Choosing moments to bound the energy of a six-site cluster with seven bonds in the extended Hubbard model

The six sites have one orbital each, and the seven bonds are 1–2–3–4–5, 2–4, 2–6 and 3–5. The Hamiltonian is H = −t Σ hᵢⱼ + U Σ nᵢ↑nᵢ↓ + V Σ (nᵢ − 1)(nⱼ − 1), where hᵢⱼ = Σσ (c†ᵢσ cⱼσ + h.c.) hops along a bond. Here t = −1, U = 6 and V = 2 on the bonds, so energies are in units of |t|.

E₀ is the lowest energy of this finite lattice model with seven electrons. Which of 11 families of constraints raise a lower bound on it most cheaply?

Bounds are rounded outwards (lower ones down, upper ones up), and in the table of candidates, shares between 1.5% and 2% are rounded down. Unless stated otherwise, gaps and percentages come from the printed numbers.

The one-electron levels are −2, −1, −0.732, 0, 1 and 2.732, so seven free electrons leave an open shell, with one in the orbital at 0, at a total of −7.46. With the interaction, the best determinant found gives E₀ ≤ 1.6177, and a Lanczos vector of spin 1/2 over 300 determinants gives E₀ ≤ 0.9816. Their difference, 0.6361, serves as the correlation energy.

A ground state chosen with total Sᶻ = ½ makes the matrix ⟨A†B⟩ positive semidefinite for A, B in any list of operators, and has ⟨A†(Σnᵢ − 7)⟩ = ⟨A†(Sᶻ − ½)⟩ = 0, so the least ⟨H⟩ under these conditions is a lower bound. The first list has 1, cᵢσ, nᵢ, nᵢ↑nᵢ↓, cᵢ↑cᵢ↓, the spins Sᵢ and their adjoints. Averaging over the four permutations of the sites that preserve H leaves 110 unknown moments, and the bound is −1.8892. No state has the optimal moments found. They make site 1 empty, single and double with probabilities p₀ = 0.000, p₁ = 0.973 and p₂ = 0.027, for which Cauchy–Schwarz limits |⟨h₁₂⟩| to √(8p₁)(√p₀ + √p₂) = 0.46, yet they have 1.23.

At site 3 the equations of motion are
  [c₃↑, H] = c₂↑ + c₄↑ + c₅↑ + 6n₃↓c₃↑ + φc₃↑,
  [n₃↓c₃↑, H] = 6n₃↓c₃↑ + φn₃↓c₃↑ + (n₃↓c₂↑ − S⁻₃c₂↓ + c†₂↓c₃↑c₃↓) + (n₃↓c₄↑ − S⁻₃c₄↓ + c†₄↓c₃↑c₃↓) + (n₃↓c₅↑ − S⁻₃c₅↓ + c†₅↓c₃↑c₃↓),
where φ = 2(n₂ − 1) + 2(n₄ − 1) + 2(n₅ − 1) is the potential of the other sites.
They suggest some of these 11 candidates, each taken together with adjoints, spin-rotated images and i ↔ j:
- Hubbard operators: nᵢ↓cᵢ↑ on the 6 sites
- bond hops: c†ᵢσ cⱼσ′ on the 7 bonds
- bond pairs: cᵢσ cⱼσ′ on the 7 bonds
- spin-dressed electrons: Sᶻᵢcⱼ↑ + S⁻ᵢcⱼ↓ on the 7 bonds
- charge-dressed electrons: nᵢcⱼ↑ on the 7 bonds
- pair-dressed holes: c†ⱼ↓cᵢ↑cᵢ↓ on the 7 bonds
- electron triples: cᵢ↑cᵢ↓cⱼ↑ on the 7 bonds
- spin twists: Sᵢ×Sⱼ on the 7 bonds
- distant pair dressings: c†ₖ↓cᵢ↑cᵢ↓ on the 6 pairs i, k two bonds apart
- distant hops: c†ᵢσ cₖσ′ on the 6 pairs i, k two bonds apart
- three-site operators: the spin-½ parts of c†cc, one factor per site, on the 9 connected triples

Each round tries every candidate left. The table gives the share of the remaining gap that it closes, and in brackets the moments that it adds. Of those that close at least 2% and a third of the round's largest share, the best per added moment is kept. A row ends when its family is kept. We stop after six rounds. Figures for sets whose bounds aren't printed use unrounded values.

candidate | round 1 | round 2 | round 3 | round 4 | round 5 | round 6
Hubbard operators | 52% (44)
bond hops | 81% (161) | 63% (147) | 30% (115) | 11% (82) | 14% (71) | 1.8% (25)
bond pairs | 44% (88) | 13% (74) | 10% (60) | 1% (42) | 1.5% (26) | 0.1% (9)
spin-dressed electrons | <0.1% (135) | 27% (149) | 62% (189)
charge-dressed electrons | 36% (124) | 58% (132)
pair-dressed holes | 33% (107) | 6% (135) | 30% (158) | 42% (200)
electron triples | 1% (116) | 13% (100) | 16% (72) | 7% (72) | 9% (16) | 4% (8)
spin twists | 0% (32) | 0% (32) | 0% (32) | 0.4% (25) | 0.4% (25) | 0% (20)
distant pair dressings | 8% (72) | 5% (92) | 8% (151) | 9% (202) | 13% (206) | 24% (212)
distant hops | 8% (112) | 1% (102) | 6% (84) | 10% (70) | 11% (70) | 3% (33)
three-site operators | 0% (583) | 6% (703) | 44% (820) | 79% (754) | 80% (672)

round | added | moments | largest block | seconds for the kept set | E₀ ≥ | gap/correlation energy
1 | Hubbard operators | 154 | 11 | 0.08 | −0.3989 | 217%
2 | charge-dressed electrons | 286 | 15 | 0.2 | 0.4063 | 90%
3 | spin-dressed electrons | 475 | 22 | 0.3 | 0.7654 | 34%
4 | pair-dressed holes | 675 | 29 | 0.7 | 0.8562 | 20%
5 | three-site operators | 1347 | 50 | 5.8 | 0.9559 | 4.0%
6 | distant pair dressings | 1559 | 55 | 7.6 | 0.9620 | 3.1%

The spin-dressed electrons work together with the Hubbard operators: they raise the bound by under 0.001 in round 1, but by 0.371 in round 2. Once the charge-dressed electrons are in, the gain from bond hops falls from 0.872 to 0.174. Leaving one family out of the final set multiplies its gap by 3.6 (Hubbard operators), 21 (charge-dressed electrons), 6.4 (spin-dressed electrons), 1.81 (pair-dressed holes), 5.6 (three-site operators) and 1.31 (distant pair dressings).

Here are some uncertified moments of the optima found, beside the symmetry-averaged trial state's. Spin correlations are left out where the energy needn't fix them yet.

moment | round 1 | round 2 | round 6 | trial state
⟨n₁⟩ | 1.115 | 1.106 | 1.091 | 1.088
⟨n₂⟩ | 1.155 | 1.109 | 0.970 | 0.965
⟨n₃⟩ | 1.159 | 1.234 | 1.340 | 1.345
⟨n₅⟩ | 1.296 | 1.211 | 1.168 | 1.169
⟨n₁↑n₁↓⟩ | 0.128 | 0.123 | 0.116 | 0.113
⟨n₂↑n₂↓⟩ | 0.311 | 0.244 | 0.147 | 0.144
⟨n₃↑n₃↓⟩ | 0.218 | 0.288 | 0.388 | 0.393
⟨n₅↑n₅↓⟩ | 0.350 | 0.259 | 0.232 | 0.233
⟨h₁₂⟩ | −1.028 | −0.992 | −0.949 | −0.948
⟨h₂₃⟩ | −0.686 | −0.642 | −0.609 | −0.604
⟨h₃₄⟩ | −0.906 | −1.040 | −1.209 | −1.215
⟨h₃₅⟩ | −1.069 | −0.992 | −1.018 | −1.033
⟨S₁·S₂⟩ | – | – | −0.275 | −0.276
⟨S₂·S₃⟩ | – | – | −0.064 | −0.061
⟨S₃·S₄⟩ | – | – | −0.214 | −0.209
⟨S₃·S₅⟩ | – | – | −0.179 | −0.182

With the multipliers checked in interval arithmetic, the families kept give 0.9620 ≤ E₀ ≤ 0.9816. For other values of V, here is the bracket with the first list and Hubbard operators, and the share of it that one more family closes.

V | 0 | 0.75 | 1.5 | 3 | 6
E₀ ≤ | 1.615 | 1.434 | 1.195 | 0.286 | −7.866
E₀ ≥ | 1.075 | 0.612 | 0.055 | −1.748 | −9.530
bond hops | 29% | 52% | 60% | 68% | 68%
bond pairs | 7% | 17% | 15% | 12% | 27%
spin-dressed electrons | 68% | 47% | 33% | 18% | 12%
charge-dressed electrons | 26% | 47% | 55% | 65% | 72%
pair-dressed holes | 12% | 9% | 7% | 6% | 10%
electron triples | 0% | 19% | 15% | 14% | 6%
spin twists | 0% | 0% | 0% | 0% | 0%
distant pair dressings | 12% | 18% | 9% | 8% | 20%
distant hops | 0% | 1% | 1% | 4% | 13%
three-site operators | 16% | 11% | 7% | 5% | 17%